Choosing moments to bound the energy of a C₁₂H₁₂ non-Kekulé diradical with one pentagon in the Hubbard model

The molecule is C₁₂H₁₂, with the SMILES [CH2]C(=C)C=C1C=C(C=C)C=C1[CH2]. Its 12 carbons, numbered in that order, have one π orbital each, and the 12 bonds are 1–2–3, 4–5–6–7–8–9, 10–11–12, 2–4, 5–11 and 7–10. The Hamiltonian is H = −t Σ hᵢⱼ + U Σ nᵢ↑nᵢ↓, where hᵢⱼ = Σσ (c†ᵢσ cⱼσ + h.c.) hops along a bond. Here t = 1 and U = 3, so energies are in units of t.

E₀ is the lowest energy of this finite lattice model with 12 π electrons. Which of eight families of constraints raise a lower bound on it most cheaply?

Bounds are rounded outwards (lower ones down, upper ones up), and in the table of candidates, shares between 1.5% and 2% are rounded down. Unless stated otherwise, gaps and percentages come from the printed numbers.

The Hückel levels are −2.334, −1.796, −1.422, −0.913, −0.618, 0 (twice), 0.411, 0.964, 1.618, 1.969 and 2.121, so 12 free electrons leave an open shell, with two in the two orbitals at 0, at a total of −14.17. With the interaction, the best determinant found, with Sᶻ = 1, gives E₀ ≤ −6.672, and a Lanczos vector of spin 1 over 853,776 determinants gives E₀ ≤ −7.795. Their difference, 1.123, serves as the correlation energy.

A ground state makes the matrix ⟨A†B⟩ positive semidefinite for A, B in any list of operators, and has ⟨A†(Σnᵢ − 12)⟩ = 0, so the least ⟨H⟩ under these conditions is a lower bound. The first list has 1, cᵢσ, nᵢ, nᵢ↑nᵢ↓, cᵢ↑cᵢ↓, the spins Sᵢ and their adjoints. Averaging over spin rotations and the symmetry (1↔3) leaves 413 unknown moments, and the bound is −14.134. No state has the optimal moments found. They make atom 8 empty, single and double with probabilities p₀ = 0.000, p₁ = 1.000 and p₂ = 0.000, for which Cauchy–Schwarz limits √(⟨h₇₈⟩² + ⟨h₈₉⟩²) to √(8p₁)(√p₀ + √p₂) = 0.00, yet they have √(0.841² + 1.801²) = 1.99.

At atom 2 the equations of motion are
  [c₂↑, H] = −c₁↑ − c₃↑ − c₄↑ + 3n₂↓c₂↑,
  [n₂↓c₂↑, H] = 3n₂↓c₂↑ − (n₂↓c₁↑ − S⁻₂c₁↓ + c†₁↓c₂↑c₂↓) − (n₂↓c₃↑ − S⁻₂c₃↓ + c†₃↓c₂↑c₂↓) − (n₂↓c₄↑ − S⁻₂c₄↓ + c†₄↓c₂↑c₂↓).
They suggest some of these eight candidates, each taken together with adjoints, spin-rotated images and i ↔ j:
- Hubbard operators: nᵢ↓cᵢ↑ on the 12 atoms
- bond hops: c†ᵢσ cⱼσ′ on the 12 bonds
- spin-dressed electrons: Sᶻᵢcⱼ↑ + S⁻ᵢcⱼ↓ on the 12 bonds
- pair-dressed holes: c†ⱼ↓cᵢ↑cᵢ↓ on the 12 bonds
- spin-dressed Hubbard operators: Sᶻᵢ(nⱼ↓ − ½)cⱼ↑ + S⁻ᵢ(nⱼ↑ − ½)cⱼ↓ on the 12 bonds
- distant spin dressings: Sᶻᵢcₖ↑ + S⁻ᵢcₖ↓ on the 16 pairs i, k two bonds apart
- three-site density matrices: ρ ⪰ 0 on the 16 connected triples
- stationarity conditions: ⟨[H, A†B]⟩ = 0, true of any eigenstate, for A and B of the form cᵢ↑ or nᵢ↓cᵢ↑

Each round tries every candidate left. The table gives the share of the remaining gap that it closes, and in brackets the moments that it adds. Of those that close at least 2% and a third of the round's largest share, the best per added moment is kept. A row ends when its family is kept, and too large means over 3500 moments. We stop after five rounds. Figures for sets whose bounds aren't printed use unrounded values.

candidate | round 1 | round 2 | round 3 | round 4 | round 5
Hubbard operators | 83% (167)
bond hops | 78% (531) | 5% (509) | 12% (465) | 1% (402) | too large
spin-dressed electrons | 0% (442) | 56% (609)
pair-dressed holes | 49% (417) | 7% (595) | 3% (937) | too large | too large
spin-dressed Hubbard operators | 0% (500) | 20% (609) | 16% (879) | too large | too large
distant spin dressings | 0% (675) | 36% (874) | 50% (1338)
three-site density matrices | 68% (1071) | 24% (994) | 31% (833) | 6% (775)
stationarity conditions | 0% (221) | <0.1% (159) | 1.5% (159) | 1% (159) | 3% (128)

round | added | moments | largest block | seconds for the kept set | E₀ ≥ | gap/correlation energy
1 | Hubbard operators | 580 | 22 | 0.3 | −8.869 | 96%
2 | spin-dressed electrons | 1189 | 44 | 1.1 | −8.269 | 42%
3 | distant spin dressings | 2527 | 73 | 8.2 | −8.033 | 21%
4 | three-site density matrices | 3302 | 73 | 17 | −8.019 | 20%
5 | stationarity conditions | 3430 | 73 | 21 | −8.012 | 19%

The spin-dressed electrons work together with the Hubbard operators: they raise the bound by under 0.001 in round 1, but by 0.600 in round 2. Once the Hubbard operators are in, the gain from bond hops falls from 4.935 to 0.054. Leaving one family out of the final set multiplies its gap by 3.1 (Hubbard operators), 2.5 (spin-dressed electrons), 1.43 (distant spin dressings), 1.09 (three-site density matrices) and 1.03 (stationarity conditions).

Here are some uncertified moments of the optima found, beside the symmetry-averaged trial state's. Spin correlations are left out where the energy needn't fix them yet.

moment | round 1 | round 2 | round 5 | trial state
⟨n₁⟩ | 1.002 | 0.999 | 0.999 | 0.998
⟨n₂⟩ | 0.994 | 0.997 | 0.998 | 0.999
⟨n₄⟩ | 0.994 | 0.983 | 0.992 | 0.989
⟨n₅⟩ | 1.005 | 1.004 | 1.007 | 1.007
⟨n₆⟩ | 1.004 | 1.009 | 1.009 | 1.014
⟨n₁↑n₁↓⟩ | 0.056 | 0.065 | 0.071 | 0.074
⟨n₂↑n₂↓⟩ | 0.144 | 0.142 | 0.149 | 0.152
⟨n₄↑n₄↓⟩ | 0.089 | 0.104 | 0.111 | 0.120
⟨n₅↑n₅↓⟩ | 0.132 | 0.144 | 0.149 | 0.157
⟨n₆↑n₆↓⟩ | 0.098 | 0.119 | 0.120 | 0.133
⟨h₁₂⟩ | 1.104 | 1.051 | 1.045 | 1.065
⟨h₂₄⟩ | 0.903 | 0.884 | 0.852 | 0.817
⟨h₄₅⟩ | 1.076 | 1.132 | 1.144 | 1.164
⟨h₅₆⟩ | 1.021 | 0.994 | 1.009 | 1.003
⟨h₅,₁₁⟩ | 0.773 | 0.717 | 0.643 | 0.609
⟨S₁·S₂⟩ | – | −0.322 | −0.288 | −0.290
⟨S₂·S₄⟩ | – | −0.245 | −0.175 | −0.155
⟨S₄·S₅⟩ | – | −0.334 | −0.307 | −0.305
⟨S₅·S₆⟩ | – | −0.267 | −0.246 | −0.229

The mean occupations per one-electron orbital, each rounded on its own, are:

level | round 1 | round 2 | round 5 | trial state
−2.334 | 1.950 | 1.924 | 1.911 | 1.913
−1.796 | 1.921 | 1.886 | 1.880 | 1.882
−1.422 | 1.880 | 1.863 | 1.847 | 1.841
−0.913 | 1.755 | 1.797 | 1.786 | 1.791
−0.618 | 1.614 | 1.705 | 1.715 | 1.718
0.000 | 0.982 | 0.976 | 0.978 | 1.000
0.411 | 0.507 | 0.383 | 0.374 | 0.322
0.964 | 0.203 | 0.184 | 0.190 | 0.193
1.618 | 0.090 | 0.122 | 0.132 | 0.137
1.969 | 0.062 | 0.097 | 0.108 | 0.105
2.121 | 0.055 | 0.087 | 0.100 | 0.098

With the multipliers checked in interval arithmetic, the families kept give −8.012 ≤ E₀ ≤ −7.795. For other values of U, here is the bracket with the first list and Hubbard operators, and the share of it that one more family closes.

U | 1 | 2 | 4 | 8 | 16
E₀ ≤ | −11.588 | −9.470 | −6.508 | −3.726 | −1.941
E₀ ≥ | −11.941 | −10.221 | −7.785 | −5.064 | −2.848
bond hops | 1% | 3% | 6% | 5% | 3%
spin-dressed electrons | 57% | 57% | 56% | 59% | 64%
pair-dressed holes | 9% | 8% | 7% | 5% | 2%
spin-dressed Hubbard operators | 11% | 16% | 25% | 49% | 64%
distant spin dressings | 51% | 42% | 32% | 21% | 11%
three-site density matrices | 21% | 22% | 26% | 33% | 38%
stationarity conditions | <0.1% | <0.1% | <0.1% | 0% | 0%